The first electron miniband of a nonpolar GaN/AlGaN superlattice with seven layers in 18.5 nm

At zero in-plane momentum, an electron's envelope u(z) has H = −(d/dz) p (d/dz) + V, with p = (38.1/m) meV nm² for a relative mass m. These model layers repeat without end:

layer | material | d (nm) | V (meV) | m
1 | Al0.25Ga0.75N | 1 | 400 | 0.23
2 | GaN | 5 | 0 | 0.2
3 | Al0.1Ga0.9N | 1.5 | 160 | 0.21
4 | Al0.25Ga0.75N | 0.8 | 400 | 0.23
5 | GaN | 4 | 0 | 0.2
6 | Al0.25Ga0.75N | 1.2 | 400 | 0.23
7 | GaN | 5 | 0 | 0.2

Enclose miniband 1 for all Bloch vectors, in meV.

All bounds are rounded outwards (lower ones down, upper ones up). Widths, gaps and percentages come from the printed bounds.

A free (Neumann) cut lets u jump, so it can only lower the levels. A hard (Dirichlet) one forces u = 0, and can only raise them. Neither leaves any dependence on the Bloch vector. Cutting all seven interfaces leaves boxes with levels V + p(jπ/d)², from j = 0 if free and j = 1 if hard. Here p ≈ 165.65, 190.5, 181.4, 165.65, 190.5, 165.65, 190.5 and pπ²/d² ≈ 1635, 75.2, 796, 2555, 118, 1135, 75.2. Rounded outwards, the free levels start 0, 0 and the hard ones 76, 76.

Cutting through the middles of layers 1, 4 and 6 leaves three wells.

between layers | lowest free levels ≥ | lowest hard levels ≤
1 and 4 | 35.26, 135.26 | 43.62, 169.64
4 and 6 | 47.23 | 76.75
6 and 1 | 36.78 | 51.84

Sorted, these put miniband 1 in [35.26, 43.62] and miniband 2 above 36.78, which doesn't separate them.

Each level is certified by a count. A layer's solution with end values u and w gives ⟨H − E⟩ = a(u² + w²) − 2buw, where q = √(|E − V|/p), a = pq cot qd and b = pq/sin qd (hyperbolic if E < V). Adding these forms gives an exact Schur complement, a cyclic matrix in which neighbouring interfaces couple by −b (the last by +b if u is antiperiodic). So the levels below E number Σ ⌊qd/π⌋, over layers with E > V, plus that matrix's negative pivots (Wittrick–Williams).

By Floquet theory the bottom of miniband 1 is the first periodic level. At E = 36.59, with p and q unrounded in the later columns:

layer | E − V | q | qd | a | b
1 | −363.41 | 1.4812 | 1.481 | 272.109 | 117.659
2 | 36.59 | 0.4383 | 2.191 | −59.668 | 102.619
3 | −123.41 | 0.8248 | 1.237 | 177.158 | 94.840
4 | −363.41 | 1.4812 | 1.185 | 295.967 | 165.520
5 | 36.59 | 0.4383 | 1.753 | −15.387 | 84.895
6 | −363.41 | 1.4812 | 1.777 | 259.798 | 85.411
7 | 36.59 | 0.4383 | 2.191 | −59.668 | 102.619

From the interface before layer 1, the diagonal is 212.441, 212.441, 117.490, 473.125, 280.580, 244.411, 200.130 and the corner entry −102.619. These rounded entries have pivots 212, 147, 46.0, 278, 182, 205, 0.33, of the same signs as the exact ones, so the count is 0 + 0 = 0 and the bottom is above 36.59.

The top of miniband 1 is the first antiperiodic level. At E = 37.02:

layer | E − V | q | qd | a | b
1 | −362.98 | 1.4803 | 1.480 | 271.9974 | 117.7036
2 | 37.02 | 0.4408 | 2.204 | −61.6618 | 104.1848
3 | −122.98 | 0.8233 | 1.235 | 176.9784 | 94.9172
4 | −362.98 | 1.4803 | 1.184 | 295.8705 | 165.5625
5 | 37.02 | 0.4408 | 1.763 | −16.3704 | 85.5587
6 | −362.98 | 1.4803 | 1.776 | 259.6751 | 85.4560
7 | 37.02 | 0.4408 | 2.204 | −61.6618 | 104.1848

From the interface before layer 1, the diagonal is 210.3356, 210.3356, 115.3166, 472.8489, 279.5001, 243.3047, 198.0133 and the corner entry 104.1848. These rounded entries have pivots 210, 144, 40.2, 249, 169, 200, −0.15, of the same signs as the exact ones, so the count is 0 + 1 = 1 and the top is below 37.02.

Bisecting on the same count gives the levels for each choice of cut:

cut at | bottom ≥ | top ≤ | excess over the last row's width | time
every interface | 0 | 76 | 1.8×10⁴% | –
every barrier | 35.26 | 43.62 | 1862% | 0.2 s
middle of layer 1 only | 35.53 | 42.62 | 1564% | 0.1 s on average
middle of layer 2 only | 35.41 | 42.71 | 1614% | –
middle of layer 3 only | 31.63 | 39.66 | 1785% | –
middle of layer 4 only | 36.543 | 37.301 | 78% | –
middle of layer 5 only | 36.592 | 37.019 | 0.23% | –
middle of layer 6 only | 36.07 | 37.43 | 219% | –
middle of layer 7 only | 35.57 | 38.92 | 686% | –
no cut | 36.593 | 37.019 | – | 0.1 s

The free cut in layer 1 loses about 1.1 at the bottom. Adding γu² just after it and subtracting γu² just before it changes nothing in the uncut crystal, but makes the bound 36.172 at γ = 20, 36.593 at γ = 40 and 33.690 at γ = 80 meV nm. These γ are chosen from the uncut crystal's edge state, as about half, once and twice its p(du/dz)/u ≈ 39.8 there.

With no cut, the bottom is also at most 36.594 and the top at least 37.018, so the width lies in [0.424, 0.426]. Miniband 2 starts in [44.749, 44.750], so the gap above lies in [7.730, 7.732].